The spin of five strongly repelling electrons on a seven-site cluster with 12 bonds

The seven sites have one orbital each, and the 12 bonds are 1–2–3–4–5–6, 1–4, 1–5, 1–6, 2–4, 2–5, 3–5 and 3–7. The Hamiltonian is H = −t Σ hᵢⱼ + U Σ nᵢ↑nᵢ↓, where hᵢⱼ = Σσ (c†ᵢσ cⱼσ + h.c.) hops along a bond. Here t = 1, so energies are in units of t.

This finite Hubbard model holds five electrons, and E(S) is its lowest energy with total spin S. Which spin does the ground state have at large U, and from which U on can that be proved?

Each U that suffices for the proof is rounded up, as are bounds marked ≤. Ratios come from the printed numbers.

The one-electron levels are −3.8938, −1.0701, −0.2274, 0.6976, 1, 1.5857 and 1.9080. The fully polarized state fills the lowest five, for an energy of −3.4937 at any U. Let T be the hopping, P project on states with no doubly occupied site, and Q = 1 − P. At U = ∞ only PTP is left.

S | multiplets in P | in Q | lowest of T | lowest of PTP
1/2 | 105 | 385 | −10.1552 | −4.91215
3/2 | 84 | 140 | −8.3875 | −4.81033
5/2 | 21 | 0 | −3.4937 | −3.49373

The doublet wins at U = ∞, and since that state feels no repulsion, its energy E* ≈ −4.91215 is an upper bound at every U. For another spin, let γ be the height of PTP above E*, and κ the depth of T below E*, so that Q(H − E*)Q ≥ U − κ. With B = QTP, the Schur complement shows that this spin lies above E* once U > κ + ‖B(PTP − E*)⁻¹B†‖, and more crudely once U > κ + ‖B‖²/γ. For S = 3/2 the crude value is about 3.4754 + 17.88/0.10182. Keeping all of QHQ gives the exact U at which the spin passes E*. Each value is rounded up and verified (0.04 s in all), and covers every larger U. S = 5/2 has no states in Q, and stays above E*.

S | κ | γ | ‖B‖² | U that suffices: crude | with the resolvent | with all of QHQ
3/2 | 3.4754 | 0.10182 | 17.88 | 180 | 173 | 167

So the ground state is a doublet for every U ≥ 167. The crude test asks for 1.08 times that, and the resolvent for 1.04 times. The doublet's own energy is lower at finite U, and an upper bound found at one U holds for all smaller U. Using it in place of E* extends the proof a step at a time.

from U | E(1/2) ≤ | first other spin to reach it | proved down to U
167 | −5.0382 | 3/2 | 72.6
72.6 | −5.1970 | 3/2 | 41.6
41.6 | −5.3971 | 3/2 | 26.3
26.3 | −5.6523 | 3/2 | 17.3
17.3 | −5.9799 | 3/2 | 11.4
11.4 | −6.4084 | 3/2 | 7.15
7.15 | −6.9997 | 3/2 | 3.91
3.91 | −7.8568 | 3/2 | 1.19

Together these prove S = 1/2 for all U ≥ 1.19, where we stop. Uncertified values of E(S) − E*, for the spins that depend on U, are:

U | S = 1/2 | S = 3/2
5 | −2.592 | −1.850
10 | −1.652 | −1.178
20 | −0.943 | −0.641
50 | −0.408 | −0.223
100 | −0.209 | −0.065
200 | −0.106 | 0.017
500 | −0.042 | 0.068

Other electron numbers N < 7 go the same way. Near ties at U = ∞ are left undecided.

N | E* | other S | κ | γ | ‖B‖² | U with the resolvent | with all of QHQ
2 | −6.1504 (S = 0) | 1 | −1.1865 | 1.1865 | 0.00 | 0 | 0
3 | −6.6016 (S = 1/2) | 3/2 | −1.4103 | 1.4103 | 0.00 | 0 | 0
4 | −6.2996 (S = 0) | 1 | 2.7855 | 0.0137 | 18.12 | 1214 | 1207
4 | the same | 2 | −1.8059 | 1.8059 | 0.00 | 0 | 0
6 | −2.700 (S = 0 or 1, within 0.01) | – | – | – | – | – | –